A bound from hypervirial identities for a quartic-plus-octic potential in two dimensions

(a) A particle in two dimensions has H = −∇² + V with V = 9r⁸ + 2r⁴ (ħ²/2m = 1). E₀ is its lowest energy with angular momentum ℓ = 3. Bound E₀ from below using only the relations between the moments of an eigenstate.
(b) As in (a), with V = 9r⁸ + 9r⁴.

Bounds are rounded outwards (lower ones down, upper ones up). Gaps and percentages come from the rounded numbers as printed.

(a) Writing ψ = r³e^(3iθ)f(r) makes f a radial function in 8 dimensions, with ∇²f = f″ + 7f′/r and weight r⁷.

In an eigenstate the commutator of H with rⁿ⁺¹ d/dr averages to zero. Eliminating f′² by the equation of motion leaves E⟨rⁿ⟩ = ⟨rⁿV + rⁿ⁺¹V′/(2n + 2)⟩ − (n(n − 6)(n + 6)/(4(n + 1)))⟨rⁿ⁻²⟩. A combination of these reads E⟨w⟩ = ⟨wU⟩, and if its weight w(r) is positive then E ≥ inf U.

Here
  n = 2: E⟨r²⟩ = ⟨21r¹⁰ + 10r⁶/3 + 16/3⟩
The weight w = r² gives wU = 21r¹⁰ + 10r⁶/3 + 16/3, and
  r²(U − 12) = 21r¹⁰ + 10r⁶/3 − 12r² + 16/3 = (r² − 1/2)²(21r⁶ + 21r⁴ + 229r²/12 + 35/6) + 8(r² − 175/256)² + 1119/8192 ≥ 0
so E₀ ≥ 12.

Upper bound. The mean energy of any trial state is at least E₀. The state f = e^(−ar²/2) has ⟨rⁿ⁺²⟩/⟨rⁿ⟩ = (n + 8)/(2a), and kinetic energy 4a. So ⟨H⟩ = 4a + 7560/a⁴ + 40/a², which has a minimum near a = 6.08, and a = 6 gives E₀ ≤ 24 + 35/6 + 10/9 = 557/18 < 30.95.

A more flexible state does better. Take f = (1 + 6r²)φ with φ = e^(−4r²), so that f′/φ = 4r − 48r³. Averaging over the normalized φ², ⟨rⁿ⁺²⟩/⟨rⁿ⟩ = (n + 8)/16, so ⟨r²⟩ = 1/2, ⟨r⁴⟩ = 5/16, ⟨r⁶⟩ = 15/64, ⟨r⁸⟩ = 105/512, ⟨r¹⁰⟩ = 105/512 and ⟨r¹²⟩ = 945/4096. Then
  norm = ⟨36r⁴ + 12r² + 1⟩ = 45/4 + 6 + 1 = 73/4
  kinetic = ⟨2304r⁶ − 384r⁴ + 16r²⟩ = 540 − 120 + 8 = 428
  potential = ⟨324r¹² + 108r¹⁰ + 81r⁸ + 24r⁶ + 2r⁴⟩ = 76545/1024 + 2835/128 + 8505/512 + 45/8 + 5/8 = 122635/1024
and E₀ ≤ (428 + 122635/1024)/(73/4) < 30.02.

So 12.00 ≤ E₀ ≤ 30.02, a gap of 61% of the height above the bottom of the well. Numerically (uncertified) E₀ ≈ 29.701. On the same scale the lower bound misses it by 60%, and the upper bounds 30.95 and 30.02 by 4.2% and 1.1%.

(b) Here
  n = 2: E⟨r²⟩ = ⟨21r¹⁰ + 15r⁶ + 16/3⟩
The weight w = r² gives wU = 21r¹⁰ + 15r⁶ + 16/3, and
  r²(U − 15) = 21r¹⁰ + 15r⁶ − 15r² + 16/3 = (r² − 1/2)²(21r⁶ + 16r⁴ + 76r²/3 + 64/3) + 5r⁸ + 5r⁶/12 ≥ 0
so E₀ ≥ 15.

Upper bound. The state f = e^(−ar²/2) has ⟨rⁿ⁺²⟩/⟨rⁿ⟩ = (n + 8)/(2a), and kinetic energy 4a. So ⟨H⟩ = 4a + 7560/a⁴ + 180/a², which has a minimum near a = 6.47, and a = 7 gives E₀ ≤ 28 + 1080/343 + 180/49 = 11944/343 < 34.9.

A more flexible state does better. Take f = (1 + 6r²)φ with φ = e^(−9r²/2), so that f′/φ = 3r − 54r³. Averaging over the normalized φ², ⟨rⁿ⁺²⟩/⟨rⁿ⟩ = (n + 8)/18, so ⟨r²⟩ = 4/9, ⟨r⁴⟩ = 20/81, ⟨r⁶⟩ = 40/243, ⟨r⁸⟩ = 280/2187, ⟨r¹⁰⟩ = 2240/19683 and ⟨r¹²⟩ = 2240/19683. Then
  norm = ⟨36r⁴ + 12r² + 1⟩ = 80/9 + 16/3 + 1 = 137/9
  kinetic = ⟨2916r⁶ − 324r⁴ + 9r²⟩ = 480 − 80 + 4 = 404
  potential = ⟨324r¹² + 108r¹⁰ + 333r⁸ + 108r⁶ + 9r⁴⟩ = 8960/243 + 8960/729 + 10360/243 + 160/9 + 20/9 = 81500/729
and E₀ ≤ (404 + 81500/729)/(137/9) < 33.9.

So 15.0 ≤ E₀ ≤ 33.9, a gap of 56% of the height above the bottom of the well. Numerically (uncertified) E₀ ≈ 33.53. On the same scale the lower bound misses it by 55%, and the upper bounds 34.9 and 33.9 by 4.1% and 1.1%.